Delsarte–Yudin and Cohn–Woo three-point bounds for 29 particles on the sphere S³ with the Riesz repulsion 1/√r

N = 29 classical particles lie on the unit sphere in ℝ⁴, and r is the chord between two. The energy E sums 1/√r over all 406 pairs, and E₀ is its minimum.

Bounds are rounded outwards (lower ones down, upper ones up). The percentages that pairs and triples leave or close come from the printed bounds, and shares of the slack are rounded so that they add up.

With t = x·y = 1 − r²/2, a pair has f(t) = 1/(2 − 2t)^(1/4). The zonal polynomials of S³ are P₁ = t, P₂ = (4t² − 1)/3, P₃ = 2t³ − t, P₄ = (16t⁴ − 12t² + 1)/5, P₅ = (16t⁵ − 16t³ + 3t)/3, P₆ = (64t⁶ − 80t⁴ + 24t² − 1)/7, … By the addition theorem, each structure factor S_k = 1 + (2/29) Σ_pairs P_k(t) is a sum of squares. For h = Σ c_k P_k,
E = 420.5 c₀ − 14.5 h(1) + Σ_pairs (f − h) + 14.5 Σ_(k≥1) c_k S_k,
so E₀ ≥ 420.5 c₀ − 14.5 h(1) if h ≤ f and c₁, c₂, … ≥ 0.

Where should h touch f? The uniform moments are ⟨t^j⟩ = 0, 1/4, 0, 1/8, 0, 5/64, … If S₁ to S_m vanished, a particle's 28 partners would have Σ t^j = 29⟨t^j⟩ − 1 = −1, 25/4, −1, 21/8, −1, 81/64, … up to j = m. Rule m, the Gauss or Radau quadrature for these sums, puts w partners at each root t of a polynomial. As f's derivatives are nonnegative, its Hermite interpolant there is an h ≤ f. Each has c_k ≥ 0, and proves E₀ ≥ 14.5 Σ w f. The last column is the rule's own 1 + Σ w P_(m+1)(t), which no real configuration can make negative. All entries are calculated from the unrounded t and w.
m | polynomial | t (w) | f(t) | lower bound | S_(m+1)
1 | 28t + 1 | −1/28 (28) | 0.8336 | 338.4 | −8.3
2 | (t + 1)(36t − 7) | −1 (5.4), 7/36 (22.6) | 0.7071, 0.8876 | 346.24 | −8.5
3 | 32t² + 4t − 7 | −0.534 (13.21), 0.409 (14.79) | 0.7555, 0.9592 | 350.44 | −3.6
4 | (t + 1)(42t² − 6t − 7) | −1 (1.77), −0.343 (14.45), 0.486 (11.78) | 0.7071, 0.7811, 0.9931 | 351.447 | −2.8
5 | 30t³ + 12t² − 11t − 2 | −0.765 (5.37), −0.164 (12.8), 0.530 (9.84) | 0.7295, 0.8095, 1.015 | 351.809 | 0.28
At m = 6 the rule needs w = −0.41 at t = −1. Rule 5 has S₇ = 4.6, S₈ = 1.5, S₉ = −1.6, S₁₀ = 0.99, S₁₁ = 1.0. Imposing S_k ≥ 0 up to k = 20 gives 351.8406.

For an explicit h of degree 5, round the nodes to −0.8, −0.8, −0.2, −0.2, 0.5, 0.5 (doubled where h is tangent). Calculated unrounded and shown to 5 decimals, f's divided differences are
order 0: 0.72598, 0.72598, 0.80343, 0.80343, 1, 1
order 1: 0.10083, 0.12908, 0.16738, 0.28082, 0.5
order 2: 0.04708, 0.06383, 0.16205, 0.31312
order 3: 0.02791, 0.07555, 0.21581
order 4: 0.03665, 0.10789
order 5: 0.0548
h = 0.72598 + 0.10083(t + 0.8) + 0.04708(t + 0.8)² + 0.02791(t + 0.8)²(t + 0.2) + 0.03665(t + 0.8)²(t + 0.2)² + 0.0548(t + 0.8)²(t + 0.2)²(t − 0.5)
= 0.84059 + 0.20732t + 0.12707t² + 0.11874t³ + 0.11885t⁴ + 0.0548t⁵
= 0.88721 + 0.28382 P₁ + 0.16215 P₂ + 0.08677 P₃ + 0.03714 P₄ + 0.01028 P₅.
Here f − h = (t + 0.8)²(t + 0.2)²(t − 0.5)² f⁽⁶⁾(ξ)/720 ≥ 0, h(1) = 1.4674 and E₀ ≥ 351.79.

Could real particles follow rule 5? Call its shells A, B, C. The polynomials ℓ_a = Σ ℓ_ak P_k that are 1 on shell a and 0 on the others are 0.2093 − 0.4695 P₁ + 0.9639 P₂, 0.3726 − 0.5647 P₁ − 1.7981 P₂, 0.4181 + 1.0342 P₁ + 0.8343 P₂. Sums of their products would be uniform averages, so a pair in shell c, at t, would carry 29 Σ ℓ_ak ℓ_bk P_k(t)/n_k − ℓ_a(1)δ_bc − ℓ_b(1)δ_ac triangles with the other sides a and b, where n_k = 1, 4, 9 counts harmonics. The table uses the unrounded t and ℓ, and takes each triangle on one of its sides.
ab on c | Gram determinant | count
AA on A | −1.653 | −0.02
AB on A | −0.391 | 0.282
AC on A | 0.169 | 4.105
BB on A | 0.319 | 6.919
BC on A | 0.24 | 5.595
CC on A | −0.576 | 0.138
BB on B | 0.91 | 4.529
BC on B | 0.694 | 4.364
CC on B | 0.319 | 3.127
CC on C | 0.455 | 4.695
The count is negative for AA on A. The count is positive, although a negative determinant forbids the triangle, for AB on A and CC on A.

For three distinct particles x, y, z let u = x·y, v = x·z, p = y·z − uv and q = (1 − u²)(1 − v²). The zonal polynomials of the azimuths about x become Q₀ = 1, Q₁ = p, Q₂ = (3p² − q)/2, Q₃ = (5p³ − 3pq)/2, Q₄ = (35p⁴ − 30p²q + 3q²)/8, Q₅ = (63p⁵ − 70p³q + 15pq²)/8, … Averaged over triples, M_k[i, j] = 27⟨u^i v^j Q_k⟩ + ⟨u^(i+j) (1 − u²)^k⟩ is positive semidefinite, by the same addition theorem, and the Gram determinant requires q ≥ p². A semidefinite program adds this up to total degree D, and interval arithmetic verifies its bound.
D | moments | nearest shells t (w) with w > 0.06, uncertified | lower bound | seconds
10 | 66 | −0.8 (4.2), −0.4 (4.9), −0.08 (9.4), 0.54 (9.5) | no gain | 0.8
12 | 101 | …, −0.38 (4.7), −0.2 (2.2), −0.05 (7.4), 0.53 (8.4), 0.56 (1.1) | 351.8437 | 0.9
14 | 146 | …, −0.28 (6.4), −0.03 (6.4), 0.3 (0.4), 0.54 (9), 0.62 (0.2) | 351.8526 | 3.2
16 | 203 | …, −0.38 (4.7), −0.14 (7.4), 0.09 (2.3), 0.37 (0.6), 0.55 (8.8) | 351.8643 | 26

The best of 1000 numerical descents has, numerically, 16 kinds of site, with t from −0.884 to 0.626. Its verified energy gives 351.8643 ≤ E₀ ≤ 351.9169. Random positions average 365.12, so the correlation energy (the amount that the upper bound saves) is 13.20. Pairs alone leave 0.58% of the correlation energy. Triples close 0% of that at D = 10, 4.1% at D = 12, 15.7% at D = 14 and 31.1% at D = 16, leaving 0.40%.

At D = 16 the gain over pairs (uncertified) falls to 15% without M₁, 40% without M₂, 28% without M₃, 73% without M₄ and 50% without M₅. It stays above 95% without any one of q ≥ p² and M₀. These tests don't cover the other constraints. S₁ to S₉ are 0, 0, 0, 0.0050, 0.00054, 0.84, 3.7, 1.0, 0.18 in the relaxed optimum (where 0 means under 10⁻⁴) and 2.2×10⁻¹¹, 0.00013, 0.0028, 0.0017, 0.014, 1.2, 3.1, 0.85, 0.59 in the trial. On the trial, the certificate's slack comes from penalized triangles (29%), M₄ (21%), M₅ (19%), M₃ (10%), M₆ (8%), M₂ (7%) and smaller terms (6%). No pair's slack can exceed the gap, so interval bounds on it show that a ground state has every r ≥ 0.36.